Weighted clusters for the spin-1/2 Heisenberg model on a four-coordinated cubic net

Spins 1/2 sit on an infinite four-coordinated cubic net. Its 3D cell has twelve sites (A1 to A12), and A4(−1,0,0) is A4 shifted by (−1,0,0) cells. Each cell's 24 bonds are equivalent, with J = 1: A1–A2, A1–A3, A1–A4(−1,0,0), A1–A9(0,1,0), A2–A8, A2–A9, A2–A12, A3–A4, A3–A5, A3–A8, A4–A6, A4–A11(0,0,−1), A5–A6, A5–A7(0,1,0), A5–A8(1,1,1), A6–A7, A6–A11, A7–A10, A7–A12(1,0,0), A8–A12(0,0,−1), A9–A10, A9–A11(−1,−1,−1), A10–A11, A10–A12.
H = Σ J Sᵢ·Sⱼ counts each bond once, with ħ = 1. Bound the ground-state energy per site, e.

Bounds are rounded outwards (lower ones down, upper ones up), and a tiny safety margin can shift even round values. Unless stated otherwise, gaps and percentages come from the printed numbers.

Let c be the mean of ⟨S·S⟩ over the bonds. Then e = 2c. Adding angular momenta shows 4c ≥ −3/2 on a four-arm star (A1, A2, A3, A4(−1,0,0), A9(0,1,0)). Multiplying by 0.5 gives e ≥ −0.7500.

Any state bounds e from above. These repeat a unit along the given cell vectors, perhaps with commuting or disjoint gates on top, so that interval arithmetic can evaluate them on the infinite lattice.
optimized unit | repeated by | e ≤
24 unentangled spins | (1,1,0) (1,0,1) (0,1,1) | −0.5 + 10⁻⁶
24 spins with 48 commuting gates exp(−iθSᶻSᶻ), one a bond, in local axes | (1,1,0) (1,0,1) (0,1,1) | −0.6394
one 13-site and one 11-site cluster | (1,1,0) (1,0,1) (0,1,1) | −0.5976
one 13-site and one 11-site cluster joined by three 4-site and three 3-site gates | (1,1,0) (1,0,1) (0,1,1) | −0.6465

For Anderson's cluster bound, spread one cell's total coupling, 24 for c, over the matching terms in a cluster, to make an operator W. Averaged over its symmetry copies, ⟨W⟩ = 12e in the ground state, so e ≥ λ/12 for its lowest eigenvalue λ. The weights can be tuned, and other terms added with weights that cancel over equivalent places, since neither changes that average. These are six of 46 clusters tried with tuned weights, each the best trade-off of bound and simplicity in its size range, except IV, picked as a weaker contrast:
I, A1 with its four neighbours: A1, A2, A3, A4(−1,0,0), A9(0,1,0)
II, a hexagon with two of its twelve neighbours: A1, A2, A12, A7(−1,0,0), A6(−1,0,0), A4(−1,0,0), A5(−1,0,0), A11(−1,0,0)
III, a square with six of its eight neighbours and one further site: A1, A2, A8, A3, A9, A12, A10, A9(0,1,0), A12(0,0,−1), A4(−1,0,0), A5(−1,−1,−1)
IV, an octagon with four of its twelve neighbours: A1, A2, A9, A10, A11, A6, A4, A3, A5, A7, A8, A12
V, A1 with its four neighbours and eight further sites: A1, A9(0,1,0), A3, A4(−1,0,0), A2, A11(−1,0,−1), A8, A6(−1,0,0), A10(0,1,0), A12, A5, A2(0,1,0), A9
VI, A1 with its four neighbours and ten further sites: A1, A2, A3, A4(−1,0,0), A9(0,1,0), A8, A11(−1,0,−1), A5, A12, A6(−1,0,0), A10(0,1,0), A4, A9, A2(0,1,0), A3(−1,0,0)

The table has certified lower bounds on e, with the number of free weights in brackets. The gap is from a row's best bound to the best trial state's energy, relative to that energy's magnitude, 0.6465.
cluster | sites | bonds | equal weights | tuned weights | added pair terms | added four-site terms | gap | seconds
I | 5 | 4 | −0.7501 | none free | none free | none free | 16% | <0.1
II | 8 | 8 | −0.8219 | −0.7492 (3) | −0.7303 (8) | −0.7301 (28) | 13% | 0.2
III | 11 | 12 | −0.7784 | −0.7247 (5) | −0.7087 (18) | −0.7072 (167) | 9.4% | 20
IV | 12 | 16 | −0.7281 | none free | −0.7040 (1) | none free | 8.9% | 0.5
V | 13 | 14 | −0.7533 | −0.7160 (6) | −0.6913 (26) | not run | 6.9% | 3
VI | 15 | 16 | −0.7268 | −0.7034 (3) | −0.6874 (15) | not run | 6.3% | 12
On VI, tuned weights close 29% of the gap from −0.7268 and added pair terms 20%.

Number the sites of VI from 1 to 15. Each row's terms share its weight evenly.
for | terms | equal weight | mean in a ground state of that W | tuned weight
c | 1–2, 1–3, 1–4, 1–5 | 6 | −0.291 | 12.8
c | 2–6, 3–6, 4–7, 5–7 | 6 | −0.352 | 3.7
c | 2–9, 3–8, 4–10, 5–11 | 6 | −0.405 | 3.8
c | 2–13, 3–12, 4–15, 5–14 | 6 | −0.405 | 3.7
Equal weights let c be −0.405 on 2–9 but −0.291 on the equivalent 1–2. Tuning gives these two terms the weights 0.95 and 3.2, and both means become −0.352 in a mixture of the tuned W's lowest states. For total Sᶻ = 3/2, 5/2, 7/2, 9/2, 11/2, W's lowest levels are −8.4403, −8.4403, −8.4403, −6.6772, −4.6480, and no other sector goes below the least of them. With these rounded weights, interval Cholesky factorization proves W ≥ −8.4404, so e ≥ −0.7034.

That optimum still tells apart operators that the lattice makes equivalent. Added terms equalize the sets (a), (b) and (c) in turn, each the best of up to four tried, using seven of the twelve further free weights.
set | added terms | mean just before its turn | weight
(a) | S·S on 1–8, 1–9, 1–10, 1–11 | 0.188 | −1.81
(a) | S·S on 2–4, 3–5 | 0.197 | −0.01
(a) | S·S on 6–12, 6–13, 7–14, 7–15 | 0.239 | 1.73
(a) | S·S on 8–11, 9–10 | 0.230 | 0.09
(b) | S·S on 1–12, 1–13, 1–14, 1–15 | 0.191 | −1.7
(b) | S·S on 2–5, 3–4 | 0.198 | 0
(b) | S·S on 6–8, 6–9, 7–10, 7–11 | 0.227 | 1.7
(c) | S·S on 1–6, 1–7 | 0.213 | −1.05
(c) | S·S on 2–3, 4–5 | 0.214 | −0.82
(c) | S·S on 8–12, 9–13, 10–15, 11–14 | 0.250 | 1.87
The four earlier weights are now 12.38, 3.56, 4.01, 4.05. With this rounding, W ≥ −8.2541, so e ≥ −0.6879, a gain of 0.0155. With unrounded weights, the three steps bring 65%, 7% and 28% of the gain. The table's −0.6874 comes from a separate certificate, with all 15 free weights tuned to seven decimals.

The best lower bound is the table's entry for VI with added pair terms, whose certificate isn't printed. So −0.6874 ≤ e ≤ −0.6465, which is 0.1465 to 0.1874 below the unentangled state's −0.5. Quantum Monte Carlo on 768 sites at temperature 1/40 gives an uncertified −0.6600 ± 0.0001, 67% of the way from the lower bound to the upper.